The equation of state of the spinless t–V model on the zigzag ladder

Spinless fermions move on an infinite one-dimensional lattice. The bonds are of two types:
  α (first neighbours): j–(j+1), with t = 1
  β (second neighbours): j–(j+2), with t = −1
Each site has four bonds.

  H = Σ_bonds [−t T_ij + V n_i n_j],

with T_ij = c†_i c_j + h.c. and n_i = c†_i c_i. Here V = 6. Let e(n) be the ground-state energy per site at n fermions per site. What do bounds on it prove about the chemical potential, the charge gap at n = 1/2 and phase separation?

Bounds are rounded outwards (lower ones down, upper ones up), the lines' intercepts down and trial values Φ up. Percentages come from the printed numbers.

Lower bounds come from Anderson's argument. In a symmetry-averaged state equivalent terms have equal means, so one cell of H − μ Σ n_i has the same mean as any cluster operator h with the same total coefficient for each type of term. That mean is at least the lowest level of h over all particle numbers. The coefficients are optimized on the sites 0 1 2 3 4 5, and then on 0 1 2 3 4 5 6 7 8 9 10 11 12, in 2 s a point. Upper bounds are from matrix-product states of bond dimension up to 56. The gap between the two is given relative to the energy that the upper bound gains over uncorrelated sites, filled at random.

At n = 1/2, with sites numbered from 1 as listed, the coefficients on six sites, at μ = 11.44, round to
  h = −0.15(T_12 + T_56)/2 − 0.54(T_23 + T_45)/2 − 0.31 T_34 + 0.59(T_13 + T_46)/2 + 0.41(T_24 + T_35)/2 + 1.04(n_1 n_2 + n_5 n_6)/2 + 2.94(n_2 n_3 + n_4 n_5)/2 + 2.02 n_3 n_4 + 2.03(n_1 n_3 + n_4 n_6)/2 + 3.97(n_2 n_4 + n_3 n_5)/2 − 1.3(n_1 + n_6)/2 − 3.97(n_2 + n_5)/2 − 6.17(n_3 + n_4)/2.
With 0, 1, 2, … fermions the lowest levels are about 0.00, −3.43, −4.620, −4.623, −4.627, −3.31, 0.56. The proved minimum gives e ≥ −4.6274 + 11.44 × 0.5 = 1.0926. A separate certificate, not shown, has less rounded coefficients, and its own minimum over all particle numbers gives 1.0965.

The table's other lower bounds, including all those on 13 sites, come from separate certificates that are not shown. Unless stated otherwise, what follows uses the better lower bound in each row. Each certificate holds at every density, as a line of slope μ below e(n).
n | lower bound, 6 sites | lower bound, 13 sites | upper bound | uncorrelated sites | gap | the better bound's line
1/5 | −0.3940 | −0.3481 | −0.3310 | 0.4800 | 2.1% | −0.2497 − 0.492n
1/4 | −0.4028 | −0.3480 | −0.3243 | 0.7500 | 2.2% | −0.5135 + 0.662n
1/3 | −0.2954 | −0.1833 | −0.1698 | 1.3333 | 0.90% | −1.9437 + 5.281n
2/5 | 0.1463 | 0.2739 | 0.3014 | 1.9200 | 1.7% | −2.8917 + 7.914n
1/2 | 1.0965 | 1.2313 | 1.2649 | 3.0000 | 1.9% | −4.4172 + 11.297n
3/5 | 2.4909 | 2.5906 | 2.6186 | 4.3200 | 1.6% | −6.7394 + 15.55n
2/3 | 3.5700 | 3.7022 | 3.7315 | 5.3333 | 1.8% | −7.9712 + 17.51n
3/4 | 5.3122 | 5.3861 | 5.4126 | 6.7500 | 2.0% | −11.4357 + 22.429n
4/5 | 6.4979 | 6.5761 | 6.5959 | 7.6800 | 1.8% | −13.3271 + 24.879n
Exactly, e(0) = 0 and e(1) = 12.

Since e is convex, its slopes on either side of n lie between those of any chords to a lower and a higher density. The best chords give:
  n = 1/5: μ ≥ (−0.3481 − 0)/0.2 ≥ −1.75 and μ ≤ (−0.3243 + 0.3481)/0.05 ≤ 0.48
  n = 1/4: μ ≥ (−0.3480 + 0.3310)/0.05 ≥ −0.34 and μ ≤ (−0.1698 + 0.3480)/(1/12) ≤ 2.14
  n = 1/3: μ ≥ (−0.1833 + 0.3243)/(1/12) ≥ 1.69 and μ ≤ (0.3014 + 0.1833)/(1/15) ≤ 7.28
  n = 2/5: μ ≥ (0.2739 + 0.1698)/(1/15) ≥ 6.65 and μ ≤ (1.2649 − 0.2739)/0.1 ≤ 9.91
  n = 1/2: μ ≥ (1.2313 − 0.3014)/0.1 ≥ 9.29 and μ ≤ (2.6186 − 1.2313)/0.1 ≤ 13.88
  n = 3/5: μ ≥ (2.5906 − 1.2649)/0.1 ≥ 13.25 and μ ≤ (3.7315 − 2.5906)/(1/15) ≤ 17.12
  n = 2/3: μ ≥ (3.7022 − 2.6186)/(1/15) ≥ 16.25 and μ ≤ (5.4126 − 3.7022)/(1/12) ≤ 20.53
  n = 3/4: μ ≥ (5.3861 − 3.7315)/(1/12) ≥ 19.85 and μ ≤ (6.5959 − 5.3861)/0.05 ≤ 24.20
  n = 4/5: μ ≥ (6.5761 − 5.4126)/0.05 ≥ 23.27 and μ ≤ (12 − 6.5761)/0.2 ≤ 27.12
The charge gap at n = 1/2, the jump of the slope, is at most 13.88 − 9.29 = 4.59. Chords cannot show that it is positive.

If two densities coexist, e is linear between them. That rules out these pairs, and any that enclose them:
  0 and 1/4: mixed with weights 1/5 and 4/5, they have energy at least −0.2784, but e(1/5) ≤ −0.3310;
  1/5 and 1/3: mixed with weights 5/8 and 3/8, they have energy at least −0.2863, but e(1/4) ≤ −0.3243;
  1/4 and 2/5: mixed with weights 4/9 and 5/9, they have energy at least −0.0025, but e(1/3) ≤ −0.1698;
  1/3 and 1/2: mixed with weights 3/5 and 2/5, they have energy at least 0.3825, but e(2/5) ≤ 0.3014;
  2/5 and 3/5: mixed with weights 1/2 and 1/2, they have energy at least 1.4322, but e(1/2) ≤ 1.2649;
  1/2 and 2/3: mixed with weights 2/5 and 3/5, they have energy at least 2.7138, but e(3/5) ≤ 2.6186;
  3/5 and 3/4: mixed with weights 5/9 and 4/9, they have energy at least 3.8330, but e(2/3) ≤ 3.7315;
  2/3 and 4/5: mixed with weights 3/8 and 5/8, they have energy at least 5.4983, but e(3/4) ≤ 5.4126;
  3/4 and 1: mixed with weights 4/5 and 1/5, they have energy at least 6.7088, but e(4/5) ≤ 6.5959.

At a given μ the density minimizes e − μn. A line a + sn and a trial value Φ of e − μn then require a + (s − μ)n ≤ Φ.
  At μ = 4.5 the state with n = 1/3 reaches −1.6698, so n ≥ (−1.6698 + 0.5135)/(0.662 − 4.5) ≥ 0.30 and n ≤ (−1.6698 + 1.9437)/(5.281 − 4.5) ≤ 0.36.
  At μ = 9.5 the state with n = 2/5 reaches −3.4986, so n ≥ (−3.4986 + 2.8917)/(7.914 − 9.5) ≥ 0.38 and n ≤ (−3.4986 + 4.4172)/(11.297 − 9.5) ≤ 0.52.
  At μ = 14.5 the state with n = 3/5 reaches −6.0814, so n ≥ (−6.0814 + 4.4172)/(11.297 − 14.5) ≥ 0.51 and n ≤ (−6.0814 + 6.7394)/(15.55 − 14.5) ≤ 0.63.
  At μ = 20 the state with n = 2/3 reaches −9.6018, so n ≥ (−9.6018 + 7.9712)/(17.51 − 20) ≥ 0.65 and n ≤ (−9.6018 + 11.4357)/(22.429 − 20) ≤ 0.76.